Onsager's bound for 40 line charges in a round harmonic trap

40 classical line charges (or point vortices) move in a plane: 30 of kind A (charge q = 1) and 10 of kind B (charge q = 13). A pair at distance r has the energy −qq′ ln r, and the trap gives each particle qρ²/2, where ρ is its distance from the centre. Enclose the lowest energy E₀.

Bounds are rounded outwards (lower ones down, upper ones up). Gaps come from the printed bounds.

Onsager's idea is to smear each charge over a disc of radius a. By Newton's theorem that can only lower the repulsions, and it adds the self-energy q²(1/8 − ½ ln a). The result is a charged fluid, whose energy is convex in its density, so it can't lie below the fluid's equilibrium.

The fluid. A layer that encloses the charge y balances at ρ² = y, and adds (y/2)(1 − ln y) per unit charge, whose integral is y²(3/8 − ¼ ln y). Here y runs from 0 to 160, so ρ runs from 0 to 12.6491 and the energy is −22881.112.

Smearing also raises a particle's trap energy by (1/4)qa². The two costs are least at a² = q, when the disc has the fluid's density, and then total q²(3/8 − ½ ln a). The table uses the unrounded a.
kind | a | cost each | cost in all
A | 1 | 0.375 | 11.250
B | 3.6056 | −44.99411 | −449.941
Subtracting (−438.691) gives E₀ ≥ −22442.43.

The best of 300 numerical descents gives −22442.43 ≤ E₀ ≤ −22440.01. Its particles lie at these ρ:
kind | fluid | crystal | 2a | median distance to the nearest particle of any kind
A | 0.00–12.65 | 2 at 3.25–3.50, 5 at 4.57–4.85, 6 at 5.44–5.87, 1 at 8.21, 1 at 10.01, 15 at 11.69–11.94 | 2.00 | 1.70
B | 0.00–12.65 | 2 at 3.08–3.36, 8 at 9.13–9.55 | 7.21 | 4.20

Overlapping discs account for 12.9% of the gap (uncertified, from unrounded values): 18 AA pairs within 2.00, the closest at 1.61 (1.0%); 36 AB pairs within 4.61, the closest at 4.13 (4.0%) and 12 BB pairs within 7.21, the closest at 6.44 (7.9%). The rest is the smeared crystal's energy above the fluid's. Relative to Σq² = 1720, the gap is 0.14%. Other shapes, each at its best size, do no better:
smearing | lower bound | gap
hollow rings | −22525.5 | 5.0%
Gaussian clouds | −22475.7 | 2.1%
discs of one radius, 3.279 | −22505.0 | 3.8%